Local energies for the spin-1/2 XXZ model on a graph of seven sites and twelve bonds

The bonds ⟨ij⟩ are 1–2, 2–3, 2–4, 2–5, 2–6, 3–4, 3–5, 3–6, 4–5, 4–6, 5–6, 6–7. H = Σ J [Δ SᵢᶻSⱼᶻ − SᵢˣSⱼˣ − SᵢʸSⱼʸ], in the sector whose total Sᶻ is N below its maximum. Enclose the lowest eigenvalue E₀ for
  (a) N = 3; J = 4; Δ = 1
  (b) N = 3; J = 4; Δ = 4
  (c) N = 3; J = 4; Δ = −2

Bounds are rounded outwards (lower ones down, upper ones up). Percentages come from the rounded numbers as printed.

(a) No off-diagonal element is positive, so by Perron–Frobenius some ground state is nonnegative and has every symmetry. Up to the site permutations (3 4 5), (3 4) and (1 7)(2 6), the amplitudes (with their weights) are ψ₁ on ↓↓↓↑↑↑↑ (6), ψ₂ on ↓↓↑↑↑↓↑ (2), ψ₃ on ↓↓↑↑↑↑↓ (2), ψ₄ on ↓↑↓↓↑↑↑ (6), ψ₅ on ↓↑↓↑↑↓↑ (6), ψ₆ on ↓↑↓↑↑↑↓ (3), ψ₇ on ↑↓↓↓↑↑↑ (6), ψ₈ on ↑↓↓↑↑↓↑ (3), ψ₉ on ↑↑↓↓↓↑↑ (1). The weight w counts the configurations that share an amplitude. H is symmetric for the squared norm Σ wψ², and ⟨H⟩ = Σ wψ(Hψ)/Σ wψ². On the amplitudes, H acts as
  (Hψ)₁ = −4ψ₁ − 2ψ₂ − 4ψ₄ − 2ψ₅
  (Hψ)₂ = −6ψ₁ − 2ψ₂ − 2ψ₃ − 6ψ₅
  (Hψ)₃ = −2ψ₂ − 6ψ₆
  (Hψ)₄ = −4ψ₁ − 6ψ₄ − 4ψ₅ − 2ψ₇
  (Hψ)₅ = −2ψ₁ − 2ψ₂ − 4ψ₄ − 8ψ₅ − 2ψ₆ − 2ψ₈
  (Hψ)₆ = −4ψ₃ − 4ψ₅ − 4ψ₆
  (Hψ)₇ = −2ψ₄ − 8ψ₇ − 4ψ₈ − 2ψ₉
  (Hψ)₈ = −4ψ₅ − 8ψ₇ − 8ψ₈
  (Hψ)₉ = −12ψ₇
The row sums are −12, −16, −8, −16, −20, −12, −16, −20, −12, so E₀ ≥ −20 (Gershgorin).

For any positive ψ, the lowest level is a weighted average of the entry-by-entry ratios Hψ/ψ, as the overlap of ψ with that nonnegative ground state shows. So the least ratio is a lower bound (Barta), while ⟨H⟩ is an upper bound. ψ = (2, 3, 2, 3, 4, 2, 4, 6, 3) gives Hψ = (−34, −46, −18, −50, −70, −32, −68, −96, −48), with ratios of about −17, −15.33, −9, −16.67, −17.5, −16, −17, −16, −16. The least gives E₀ ≥ −35/2 = −17.5, and ⟨H⟩ = (−408 − 276 − 72 − 900 − 1680 − 192 − 1632 − 1728 − 144)/(24 + 18 + 8 + 54 + 96 + 12 + 96 + 108 + 9) = −7032/425 ≤ −16.5458.

ψ = (8, 11, 4, 12, 16, 7, 14, 20, 10) gives Hψ = (−134, −174, −64, −196, −268, −108, −236, −336, −168), with ratios of about −16.75, −15.82, −16, −16.33, −16.75, −15.43, −16.86, −16.8, −16.8. The least gives E₀ ≥ −118/7 ≥ −16.8572, and ⟨H⟩ = (−6432 − 3828 − 512 − 14112 − 25728 − 2268 − 19824 − 20160 − 1680)/(384 + 242 + 32 + 864 + 1536 + 147 + 1176 + 1200 + 100) = −4976/299 ≤ −16.6421.

Hence −16.8572 ≤ E₀ ≤ −16.6421, a gap of 1.7% of the trial energy's depth below the best unsymmetrized configuration (at −4). Numerically (uncertified) E₀ ≈ −16.6553, so the lower bound has 94% of the slack.

(b) Now
  (Hψ)₁ = −4ψ₁ − 2ψ₂ − 4ψ₄ − 2ψ₅
  (Hψ)₂ = −6ψ₁ − 8ψ₂ − 2ψ₃ − 6ψ₅
  (Hψ)₃ = −2ψ₂ + 6ψ₃ − 6ψ₆
  (Hψ)₄ = −4ψ₁ − 12ψ₄ − 4ψ₅ − 2ψ₇
  (Hψ)₅ = −2ψ₁ − 2ψ₂ − 4ψ₄ − 20ψ₅ − 2ψ₆ − 2ψ₈
  (Hψ)₆ = −4ψ₃ − 4ψ₅ − 4ψ₆
  (Hψ)₇ = −2ψ₄ − 14ψ₇ − 4ψ₈ − 2ψ₉
  (Hψ)₈ = −4ψ₅ − 8ψ₇ − 20ψ₈
  (Hψ)₉ = −12ψ₇
The row sums are −12, −22, −2, −22, −32, −12, −22, −32, −12, so E₀ ≥ −32.

ψ = (1, 2, 1, 2, 4, 1, 2, 5, 1) gives Hψ = (−24, −48, −4, −48, −106, −24, −54, −132, −24), with ratios −24, −24, −4, −24, −26.5, −24, −27, −26.4, −24. The least gives E₀ ≥ −27, and ⟨H⟩ = (−144 − 192 − 8 − 576 − 2544 − 72 − 648 − 1980 − 24)/(6 + 8 + 2 + 24 + 96 + 3 + 24 + 75 + 1) = −6188/239 ≤ −25.8912.

ψ = (3, 6, 1, 6, 14, 3, 8, 19, 4) gives Hψ = (−76, −152, −24, −156, −366, −72, −208, −500, −96), with ratios of about −25.33, −25.33, −24, −26, −26.14, −24, −26, −26.32, −24. The least gives E₀ ≥ −500/19 ≥ −26.3158, and ⟨H⟩ = (−1368 − 1824 − 48 − 5616 − 30744 − 648 − 9984 − 28500 − 384)/(54 + 72 + 2 + 216 + 1176 + 27 + 384 + 1083 + 16) ≤ −26.1108.

Hence −26.3158 ≤ E₀ ≤ −26.1108, a gap of 2.0% of the trial energy's depth below the best unsymmetrized configuration (at −16). Numerically E₀ ≈ −26.1183, so the lower bound has 96% of the slack.

(c) Now
  (Hψ)₁ = −4ψ₁ − 2ψ₂ − 4ψ₄ − 2ψ₅
  (Hψ)₂ = −6ψ₁ + 4ψ₂ − 2ψ₃ − 6ψ₅
  (Hψ)₃ = −2ψ₂ − 6ψ₃ − 6ψ₆
  (Hψ)₄ = −4ψ₁ − 4ψ₅ − 2ψ₇
  (Hψ)₅ = −2ψ₁ − 2ψ₂ − 4ψ₄ + 4ψ₅ − 2ψ₆ − 2ψ₈
  (Hψ)₆ = −4ψ₃ − 4ψ₅ − 4ψ₆
  (Hψ)₇ = −2ψ₄ − 2ψ₇ − 4ψ₈ − 2ψ₉
  (Hψ)₈ = −4ψ₅ − 8ψ₇ + 4ψ₈
  (Hψ)₉ = −12ψ₇
The row sums are −12, −10, −14, −10, −8, −12, −10, −8, −12, so E₀ ≥ −14.

ψ = (2, 2, 4, 2, 2, 3, 1, 1, 1) gives Hψ = (−24, −24, −46, −18, −16, −36, −12, −12, −12), with ratios −12, −12, −11.5, −9, −8, −12, −12, −12, −12. The least gives E₀ ≥ −12, and ⟨H⟩ = (−288 − 96 − 368 − 216 − 192 − 324 − 72 − 36 − 12)/(24 + 8 + 32 + 24 + 24 + 27 + 6 + 3 + 1) = −1604/149 ≤ −10.7651.

ψ = (6, 7, 15, 5, 5, 11, 4, 4, 5) gives Hψ = (−68, −68, −170, −52, −56, −124, −44, −36, −48), with ratios of about −11.33, −9.71, −11.33, −10.4, −11.2, −11.27, −11, −9, −9.6. The least gives E₀ ≥ −34/3 ≥ −11.3334, and ⟨H⟩ = (−2448 − 952 − 5100 − 1560 − 1680 − 4092 − 1056 − 432 − 240)/(216 + 98 + 450 + 150 + 150 + 363 + 96 + 48 + 25) = −4390/399 ≤ −11.0025.

Hence −11.3334 ≤ E₀ ≤ −11.0025, a gap of 4.7% of the trial energy's depth below the best unsymmetrized configuration (at −4). Numerically E₀ ≈ −11.0634, so the lower bound has 82% of the slack.